Temple's inequality for Rydberg atoms with blockade on a graph of six sites and seven bonds

The bonds ⟨ij⟩ are 1–2, 2–3, 2–4, 3–4, 3–5, 4–5, 5–6. Each atom is 0 or 1 (excited, at energy δ), and bonded atoms are never both excited. Each allowed flip has amplitude −g. Enclose the lowest eigenvalue E₀ for
  (a) g = 2 on sites 1, 6 and 1 elsewhere; δ = −6 on sites 1, 6 and −1 elsewhere
  (b) g = 1; δ = 2
  (c) g = 1; δ = 4

Bounds on energies and overlaps are rounded outwards (lower ones down, upper ones up). Percentages come from the rounded numbers as printed.

(a) No off-diagonal element is positive, so by Perron–Frobenius some ground state is nonnegative and has every symmetry. Up to the site permutations (3 4) and (1 6)(2 5), the amplitudes (with their weights) are ψ₁ on 000000 (1), ψ₂ on 100000 (2), ψ₃ on 010000 (2), ψ₄ on 001000 (2), ψ₅ on 101000 (4), ψ₆ on 100010 (2), ψ₇ on 100001 (1), ψ₈ on 010010 (1), ψ₉ on 101001 (2). The weight w counts the configurations that share an amplitude. H is symmetric for the squared norm Σ wψ², and ⟨H⟩ = Σ wψ(Hψ)/Σ wψ². On the amplitudes, H acts as
  (Hψ)₁ = −4ψ₂ − 2ψ₃ − 2ψ₄
  (Hψ)₂ = −2ψ₁ − 6ψ₂ − 2ψ₅ − ψ₆ − 2ψ₇
  (Hψ)₃ = −ψ₁ − ψ₃ − 2ψ₆ − ψ₈
  (Hψ)₄ = −ψ₁ − ψ₄ − 4ψ₅
  (Hψ)₅ = −ψ₂ − 2ψ₄ − 7ψ₅ − 2ψ₉
  (Hψ)₆ = −ψ₂ − 2ψ₃ − 7ψ₆
  (Hψ)₇ = −4ψ₂ − 12ψ₇ − 2ψ₉
  (Hψ)₈ = −2ψ₃ − 2ψ₈
  (Hψ)₉ = −4ψ₅ − ψ₇ − 13ψ₉

Delete row and column 9. What is left maps (1, 2, 1, 1, 1, 1, 5, 1) to (−12, −27, −5, −6, −11, −11, −68, −4), so none of its levels is below the smallest entry-by-entry ratio of the second vector to the first (Barta). By interlacing, the second level of these equations is at least β = −68/5. Then ⟨(H − E₀)(H − β)⟩ ≥ 0 gives E₀ ≥ ⟨H⟩ − σ²/(β − ⟨H⟩), for a state of variance σ² with ⟨H⟩ < β (Temple), while E₀ ≤ ⟨H⟩.

ψ = (0, 1, 0, 0, 1, 0, 4, 0, 4) has Hψ = (−4, −16, 0, −4, −16, −1, −60, 0, −60), and
  ⟨ψ|ψ⟩ = 2 + 4 + 16 + 32 = 54
  ⟨ψ|Hψ⟩ = −32 − 64 − 240 − 480 = −816
  ⟨Hψ|Hψ⟩ = 16 + 512 + 32 + 1024 + 2 + 3600 + 7200 = 12386
So ⟨H⟩ = −816/54 = −136/9 ≤ −15.1111 and σ² = 12386/54 − (816/54)² ≈ 1.0247. In terms of the three sums, Temple's bound is (β⟨ψ|Hψ⟩ − ⟨Hψ|Hψ⟩)/(β⟨ψ|ψ⟩ − ⟨ψ|Hψ⟩), so E₀ ≥ [−(68/5)·(−816) − 12386]/[−(68/5)·54 + 816] = −3221/204 ≥ −15.7893.

ψ = (1, 3, 0, 1, 3, 0, 10, 0, 10) has Hψ = (−14, −46, −1, −14, −46, −3, −152, 0, −152), and
  ⟨ψ|ψ⟩ = 1 + 18 + 2 + 36 + 100 + 200 = 357
  ⟨ψ|Hψ⟩ = −14 − 276 − 28 − 552 − 1520 − 3040 = −5430
  ⟨Hψ|Hψ⟩ = 196 + 4232 + 2 + 392 + 8464 + 18 + 23104 + 46208 = 82616
So ⟨H⟩ = −5430/357 = −1810/119 ≤ −15.2100 and σ² = 82616/357 − (5430/357)² ≈ 0.0707. Then E₀ ≥ [−(68/5)·(−5430) − 82616]/[−(68/5)·357 + 5430] ≥ −15.2541. This state's squared overlap with the ground state is at least (β − ⟨H⟩)/(β − E₀) (Eckart), and so by the lower bound at least 0.973.

Hence −15.2541 ≤ E₀ ≤ −15.2100, a gap of 2.0% of the trial energy's depth below the best unsymmetrized configuration (at −13). Numerically (uncertified) E₀ ≈ −15.2186, so the lower bound has 80% of the slack.

(b) Now
  (Hψ)₁ = −2ψ₂ − 2ψ₃ − 2ψ₄
  (Hψ)₂ = −ψ₁ + 2ψ₂ − 2ψ₅ − ψ₆ − ψ₇
  (Hψ)₃ = −ψ₁ + 2ψ₃ − ψ₆ − ψ₈
  (Hψ)₄ = −ψ₁ + 2ψ₄ − 2ψ₅
  (Hψ)₅ = −ψ₂ − ψ₄ + 4ψ₅ − ψ₉
  (Hψ)₆ = −ψ₂ − ψ₃ + 4ψ₆
  (Hψ)₇ = −2ψ₂ + 4ψ₇ − 2ψ₉
  (Hψ)₈ = −2ψ₃ + 4ψ₈
  (Hψ)₉ = −2ψ₅ − ψ₇ + 6ψ₉

Delete row and column 1. What is left maps (4, 2, 2, 2, 2, 3, 1, 2) to (−1, 1, 0, 0, 2, 0, 0, 5), so β = −1/4.

ψ = (4, 1, 1, 1, 0, 0, 0, 0, 0) has Hψ = (−6, −2, −2, −2, −2, −2, −2, −2, 0), and
  ⟨ψ|ψ⟩ = 16 + 2 + 2 + 2 = 22
  ⟨ψ|Hψ⟩ = −24 − 4 − 4 − 4 = −36
  ⟨Hψ|Hψ⟩ = 36 + 8 + 8 + 8 + 16 + 8 + 4 + 4 = 92
So ⟨H⟩ = −36/22 = −18/11 ≤ −1.6363 and σ² = 92/22 − (36/22)² ≈ 1.5041. Then E₀ ≥ [−(1/4)·(−36) − 92]/[−(1/4)·22 + 36] = −166/61 ≥ −2.7214.

ψ = (16, 6, 5, 5, 2, 2, 2, 2, 1) has Hψ = (−32, −12, −10, −10, −4, −3, −6, −2, 0), and
  ⟨ψ|ψ⟩ = 256 + 72 + 50 + 50 + 16 + 8 + 4 + 4 + 2 = 462
  ⟨ψ|Hψ⟩ = −512 − 144 − 100 − 100 − 32 − 12 − 12 − 4 = −916
  ⟨Hψ|Hψ⟩ = 1024 + 288 + 200 + 200 + 64 + 18 + 36 + 4 = 1834
So ⟨H⟩ = −916/462 = −458/231 ≤ −1.9826 and σ² = 1834/462 − (916/462)² ≈ 0.0387. Then E₀ ≥ [−(1/4)·(−916) − 1834]/[−(1/4)·462 + 916] = −3210/1601 ≥ −2.0050. This state's squared overlap with the ground state is at least 0.987.

Hence −2.0050 ≤ E₀ ≤ −1.9826, a gap of 1.1% of the trial energy's depth below the best unsymmetrized configuration (at 0). Numerically E₀ ≈ −1.9881, so the lower bound has 75% of the slack.

(c) Now
  (Hψ)₁ = −2ψ₂ − 2ψ₃ − 2ψ₄
  (Hψ)₂ = −ψ₁ + 4ψ₂ − 2ψ₅ − ψ₆ − ψ₇
  (Hψ)₃ = −ψ₁ + 4ψ₃ − ψ₆ − ψ₈
  (Hψ)₄ = −ψ₁ + 4ψ₄ − 2ψ₅
  (Hψ)₅ = −ψ₂ − ψ₄ + 8ψ₅ − ψ₉
  (Hψ)₆ = −ψ₂ − ψ₃ + 8ψ₆
  (Hψ)₇ = −2ψ₂ + 8ψ₇ − 2ψ₉
  (Hψ)₈ = −2ψ₃ + 8ψ₈
  (Hψ)₉ = −2ψ₅ − ψ₇ + 12ψ₉

Delete row and column 1. What is left maps (5, 2, 3, 2, 2, 3, 1, 1) to (11, 5, 8, 7, 9, 12, 4, 5), so β = 11/5.

ψ = (4, 1, 1, 1, 0, 0, 0, 0, 0) has Hψ = (−6, 0, 0, 0, −2, −2, −2, −2, 0), and
  ⟨ψ|ψ⟩ = 16 + 2 + 2 + 2 = 22
  ⟨ψ|Hψ⟩ = −24
  ⟨Hψ|Hψ⟩ = 36 + 16 + 8 + 4 + 4 = 68
So ⟨H⟩ = −24/22 = −12/11 ≤ −1.0909 and σ² = 68/22 − (24/22)² ≈ 1.9008. Then E₀ ≥ [(11/5)·(−24) − 68]/[(11/5)·22 + 24] = −302/181 ≥ −1.6686.

ψ = (16, 4, 3, 3, 1, 1, 1, 1, 0) has Hψ = (−20, −4, −6, −6, 1, 1, 0, 2, −3), and
  ⟨ψ|ψ⟩ = 256 + 32 + 18 + 18 + 4 + 2 + 1 + 1 = 332
  ⟨ψ|Hψ⟩ = −320 − 32 − 36 − 36 + 4 + 2 + 2 = −416
  ⟨Hψ|Hψ⟩ = 400 + 32 + 72 + 72 + 4 + 2 + 4 + 18 = 604
So ⟨H⟩ = −416/332 = −104/83 ≤ −1.2530 and σ² = 604/332 − (416/332)² ≈ 0.2492. Then E₀ ≥ [(11/5)·(−416) − 604]/[(11/5)·332 + 416] = −1899/1433 ≥ −1.3252. This state's squared overlap with the ground state is at least 0.979.

Hence −1.3252 ≤ E₀ ≤ −1.2530, a gap of 5.8% of the trial energy's depth below the best unsymmetrized configuration (at 0). Numerically E₀ ≈ −1.2804, so the lower bound has 62% of the slack.